Do 6dσ and 6gπ cross in FeH²⁶⁺?

An electron in ℝ³ has H = −½Δ − 26/r_A − 1/r_B in atomic units, with A and B fixed R apart. In ξ = (r_A+r_B)/R and η = (r_B−r_A)/R, the level 6dσ has axial angular momentum m = 0, 3 nodes in ξ and 2 nodes in η, and 6gπ has m = 1, one node in ξ and 3 nodes in η (the names are those of the united atom). Are their energies E(R) ever equal?

Bounds are rounded outwards (lower ones down, upper ones up). The column "apart by at least" and the percentage come from the printed bounds.

6dσ starts from charge 27's 6d as −81/8 − (117/70)R². 4sσ, 5pσ and 6dσ never cross, so at large R they end at −169/8 (n = 4 on A), −338/25 (n = 5 on A) and −169/18 (n = 6 on A), 6dσ with parabolic numbers n₁ = 3, n₂ = 2. There it is about −169/18 − 1/R + 9/(26R²).
6gπ starts from charge 27's 6g as −81/8 − 0.2153R². 3pπ, 4dπ, 5fπ and 6gπ never cross, so at large R they end at −338/9 (n = 3 on A), −169/8 (n = 4 on A), −338/25 (n = 5 on A) and −169/18 (n = 6 on A), 6gπ with parabolic numbers n₁ = 1, n₂ = 3. There it is about −169/18 − 1/R − 9/(13R²).
These series put 6dσ lower at small R and 6gπ lower at large R.

With E = −2p²/R², 2r_Ar_B(H−E) is the sum of X = −∂(ξ²−1)∂ + m²/(ξ²−1) + p²(ξ²−1) − 27Rξ on ξ > 1 and Y = −∂(1−η²)∂ + m²/(1−η²) + p²(1−η²) − 25Rη on |η| < 1. 6dσ pairs X's fourth eigenvalue α with Y's third β, and 6gπ the second with the fourth. As α + β grows with p and vanishes at the level, a level is above a trial energy exactly when its α + β > 0 there. On Laguerre and Legendre series, X and Y are diagonal plus a sum of squares. Dropping the squares beyond a cut gives exact floors under α and β, and zeroing the coefficients beyond it gives ceilings.
At R = 0.4 and p = 0.903, 6dσ has α ≤ −8.38 and β ≤ 8.35, so α + β ≤ −0.03; 6gπ has α ≥ −20.89 and β ≥ 20.97, so α + β ≥ 0.08. So 6dσ < −2(0.903/0.4)² < 6gπ.
At R = 0.6 and p = 1.35, 6dσ has α ≥ −9.40 and β ≥ 9.44, so α + β ≥ 0.04; 6gπ has α ≤ −22.3 and β ≤ 22.2, so α + β ≤ −0.1. So 6gπ < −2(1.35/0.6)² < 6dσ.
Hence they cross between 0.4 and 0.6. At 0.6, cuts at N Laguerre and L Legendre terms give:
N | L | 6gπ | 6dσ | apart by at least | time
5 | 5 | [−11.3, −9.8] | [−12.2, −9.6] | overlap | 10 ms
6 | 7 | [−10.23, −10.19] | [−10.47, −10.10] | overlap | 20 ms
7 | 7 | [−10.224, −10.195] | [−10.121, −10.100] | 0.074 | 20 ms
7 | 9 | [−10.1974, −10.1972] | [−10.1028, −10.1027] | 0.0944 | 10 ms

Bisecting [0.4, 0.6], with cuts that enclose each level to 1/30 of their difference before rounding:
R | 6dσ | 6gπ | lower | N, L (each the larger of the two levels')
0.5 | [−10.159, −10.158] | [−10.179, −10.177] | 6gπ | 8, 8
0.45 | [−10.190, −10.189] | [−10.169, −10.168] | 6dσ | 8, 8
0.48 | [−10.1709, −10.1708] | [−10.1740, −10.1739] | 6gπ | 8, 9
0.46 | [−10.184, −10.182] | [−10.171, −10.170] | 6dσ | 8, 8
0.47 | [−10.1771, −10.1769] | [−10.1721, −10.1720] | 6dσ | 8, 9
0.475 | [−10.17389, −10.17388] | [−10.17304, −10.17301] | 6dσ | 8, 9
0.478 | [−10.1721, −10.1720] | [−10.1737, −10.1735] | 6gπ | 8, 9
0.476 | [−10.173276, −10.173275] | [−10.173222, −10.173220] | 6dσ | 8, 10
0.477 | [−10.17268, −10.17266] | [−10.17342, −10.17339] | 6gπ | 8, 9
A crossing lies in [0.476, 0.477], a range of 0.21%. The product RE falls as R grows, by the virial theorem, so the energy there is between 0.477×(−10.173)/0.476 ≥ −10.195 and 0.476×(−10.173)/0.477 ≤ −10.151, using long cuts for 6dσ's floor at 0.477 and its ceiling at 0.476.

There, uncertified, 6dσ has kinetic energy 9.88, ⟨ξ⟩ = 3.00 and ⟨η⟩ = −0.12 in its eigenfunctions of X and Y, and 6gπ has 10.26, 4.17 and −0.13, so the slopes differ by 0.38/0.476 ≈ 0.80.

Since RE falls, on a stretch [x, y] the difference 6dσ − 6gπ is at least (y × 6dσ's floor at y − x × 6gπ's ceiling at x)/y:
on [1.173, 1.2], (1.173×10.19 − 1.2×9.91)/1.2 ≥ 0.0507;
on [1.147, 1.173], (1.147×10.19 − 1.173×9.91)/1.173 ≥ 0.0541;
on [1.122, 1.147], (1.122×10.2 − 1.147×9.92)/1.147 ≥ 0.0576;
on [1.097, 1.122], (1.097×10.2 − 1.122×9.93)/1.122 ≥ 0.0427;
on [1.073, 1.097], (1.073×10.21 − 1.097×9.93)/1.097 ≥ 0.0566;
on [1.05, 1.073], (1.05×10.21 − 1.073×9.94)/1.073 ≥ 0.0511;
on [1.028, 1.05], (1.028×10.21 − 1.05×9.95)/1.05 ≥ 0.0460;
on [0.6, 0.6024], (0.6×10.197 − 0.6024×10.102)/0.6024 ≥ 0.0543.
With 38 more such stretches, not shown, that excludes a crossing from 0.6 to 1.2.